Lowest level of a quantum-well structure with 100 meV barriers

In this cross-section the outer rectangles reach to infinity. The inner columns are 4, 8 and 4 nm wide, and the inner rows, from the top, 6, 8 and 5 nm high.

  1    2    3    4    5
 [6]  [7]  [8]  [9]  10
 11  [12] [13] [14] [15]
 16   17  [18]  19   20
 21   22   23   24   25

Brackets mark the well material, with V = 0 and effective mass m = 0.35. Elsewhere V = 100 meV and m = 0.4. Bound the lowest level E of −∇·c∇ + V in the plane, where c = (38.1/m) meV·nm², and its binding energy below the continuum of the quantum wells. Where is the coarse lower bound's slack?

Bounds, including those on the binding energy, are rounded outwards (lower ones down, upper ones up). Gaps and binding energies come from the printed bounds.

In meV and nm, c = 108.9 in the well and 95.25 outside. Motion along any one column or row costs at least that line's one-dimensional lowest level ε.

line | well widths | ε ≥
column 1, 6, 11, 16, 21 | 6 nm | 15.6
column 2, 7, 12, 17, 22 | 14 nm | 4
column 3, 8, 13, 18, 23 | 19 nm | 2.3
column 4, 9, 14, 19, 24 | 14 nm | 4
column 5, 10, 15, 20, 25 | 8 nm | 10.2
row 1, 2, 3, 4, 5 | no well | 100
row 6, 7, 8, 9, 10 | unbounded | 0
row 11, 12, 13, 14, 15 | unbounded | 0
row 16, 17, 18, 19, 20 | 8 nm | 10.2
row 21, 22, 23, 24, 25 | no well | 100

The outermost lines put the continuum's edge between 10.2071 and 10.2072. With ε as the potential along the other axis, and the smaller c throughout, the adiabatic bound is E ≥ 4.6 by columns and 2.8 by rows. Hard walls around a 16×14 nm rectangle give E ≤ 108.9×113π²/12544 ≤ 9.7, already a bound state.

Hersch's method gives each shared border its own number p, and adds p∫ψ² over that border to the energy on one side and −p∫ψ² on the other, which changes nothing in total. Each rectangle then separates into intervals with these Robin coefficients at their ends (c∂ψ/∂n + pψ = 0), and E is at least the lowest rectangle's level. The table gives each interval's two coefficients and its ground state, with rounded constants and coordinates measured within the rectangle, and adds up the exact levels, each rounded down.

rectangle | x ends: ground state | y ends: ground state | level ≥
1 | (open, −15): exp(0.157x) | (−93.6, open): exp(−0.983y) | 100 − 2.4 − 92.0 = 5.6
2 | (15, −9.3): sinh(0.0196x + 0.13) | (−94.7, open): exp(−0.994y) | 100 − 0.1 − 94.2 = 5.7
3 | (9.3, 11.4): cos(0.154x − 0.57) | (−95.9, open): exp(−1.01y) | 100 + 2.2 − 96.6 = 5.6
4 | (−11.4, 92.2): sin(0.210(4−x) + 0.21) | (−96.8, open): exp(−1.02y) | 100 + 4.1 − 98.4 = 5.7
5 | (−92.2, open): exp(−0.968x) | (−22, open): exp(−0.231y) | 100 − 89.3 − 5.1 = 5.6
6 | (open, −26.8): exp(0.246x) | (38.8, 93.6): sin(0.336(6−y) + 0.37) | −6.6 + 12.2 = 5.6
7 | (26.8, −11.1): sin(0.0958x + 0.37) | (−2.1, 94.7): sin(0.207(6−y) + 0.23) | 0.9 + 4.6 = 5.5
8 | (11.1, 9.8): cos(0.146x − 0.61) | (−6.4, 95.9): sin(0.175(6−y) + 0.20) | 2.3 + 3.3 = 5.6
9 | (−9.8, 71.8): sin(0.215(4−x) + 0.31) | (−13.7, 96.8): sin(0.0775(6−y) + 0.087) | 5.0 + 0.6 = 5.6
10 | (−71.8, open): exp(−0.754x) | (−61.8, 22): cosh(0.649(6−y) + 0.37) | 100 − 54.2 − 40.2 = 5.6
11 | (open, −86.5): exp(0.908x) | (44, −38.8): sinh(0.407y + 1.4) | 100 − 78.6 − 15.8 = 5.6
12 | (86.5, −16.4): sin(0.148x + 0.18) | (61.9, 2.1): sin(0.173y + 0.30) | 2.3 + 3.2 = 5.5
13 | (16.4, 10.7): cos(0.162x − 0.75) | (23.6, 6.4): cos(0.161y − 0.93) | 2.8 + 2.8 = 5.6
14 | (−10.7, 20): sin(0.0544(4−x) + 0.29) | (73, 13.7): sin(0.221y + 0.32) | 0.3 + 5.3 = 5.6
15 | (−20, open): exp(−0.184x) | (94.7, 61.8): sin(0.293y + 0.32) | −3.7 + 9.3 = 5.6
16 | (open, −84): exp(0.882x) | (75.7, −44): sinh(0.459y + 0.66) | 100 − 74.1 − 20.2 = 5.7
17 | (84, −71.7): sinh(0.752x + 1.3) | (37.4, −61.9): cosh(0.650y + 0.70) | 100 − 54.0 − 40.3 = 5.7
18 | (71.7, 59.7): sin(0.283x + 0.41) | (99.3, −23.6): sinh(0.167y + 0.18) | 8.6 − 3.1 = 5.5
19 | (−59.7, 4): cosh(0.634(4−x) + 0.066) | (31.3, −73): cosh(0.767y + 0.46) | 100 − 38.3 − 56.0 = 5.7
20 | (−4, open): exp(−0.0420x) | (93, −94.7): cosh(0.994y + 2.4) | 100 − 0.2 − 94.2 = 5.6
21 | (open, −57): exp(0.598x) | (open, −75.7): exp(0.795y) | 100 − 34.2 − 60.2 = 5.6
22 | (57, −87): cosh(0.914x + 0.78) | (open, −37.4): exp(0.393y) | 100 − 79.6 − 14.7 = 5.7
23 | (87, 89.4): sin(0.312(8−x) + 0.32) | (open, −99.3): exp(1.04y) | 100 + 9.2 − 103.6 = 5.6
24 | (−89.4, 18.3): cosh(0.939(4−x) + 0.21) | (open, −31.3): exp(0.329y) | 100 − 84.1 − 10.3 = 5.6
25 | (−18.3, open): exp(−0.192x) | (open, −93): exp(0.976y) | 100 − 3.6 − 90.9 = 5.5

Hence E ≥ 5.5, set by rectangles 7, 12, 18 and 25. Subdividing tightens this. Each row below uses the optimal p on its grid for the lower bound, and Rayleigh–Ritz with piecewise biquadratic functions for the upper one. Those end in exponential tails.

parts per inner side | per open side | numbers p | lower | upper | gap/binding | time
1 | 1 | 40 | 5.656 | 6.091 | 9.9% | 8 ms
2 | 2 | 180 | 5.751 | 5.858 | 2.4% | 20 ms
4 | 4 | 760 | 5.806 | 5.837 | 0.71% | 70 ms
8 | 8 | 3120 | 5.8262 | 5.8341 | 0.18% | 0.5 s
16 | 17 | 13284 | 5.8318 | 5.8339 | 0.048% | 3.5 s

It binds by 4.3732 to 4.3754 meV (the table divides by the first), where the adiabatic bound allows 5.7 and the certificate 4.8.

With undivided rectangles, the best p makes all 25 levels equal, and their Lagrange multipliers act as probabilities. On the best trial state the 25 inequalities have a total slack of 5.8339 − 5.656 ≈ 0.18. The shares, uncertified, are:

rectangle | multiplier | trial probability | slack
13 | 44.6% | 45.7% | 16.1%
8 | 18.1% | 19.0% | 1.4%
14 | 12.2% | 11.9% | 12.0%
12 | 6.5% | 6.5% | 8.4%
9 | 4.0% | 4.0% | 4.5%
7 | 4.2% | 3.9% | 5.5%
18 | 4.3% | 3.8% | 7.3%
15 | 4.4% | 3.7% | 7.3%
6 | 1.0% | 0.6% | 4.0%
19 | 0.1% | 0.2% | 8.4%
10 | 0.1% | 0.2% | 12.0%
11 | 0.1% | 0.1% | 7.5%
17 | 0.1% | 0.1% | 4.9%
the other twelve together | 0.3% | 0.3% | 0.7%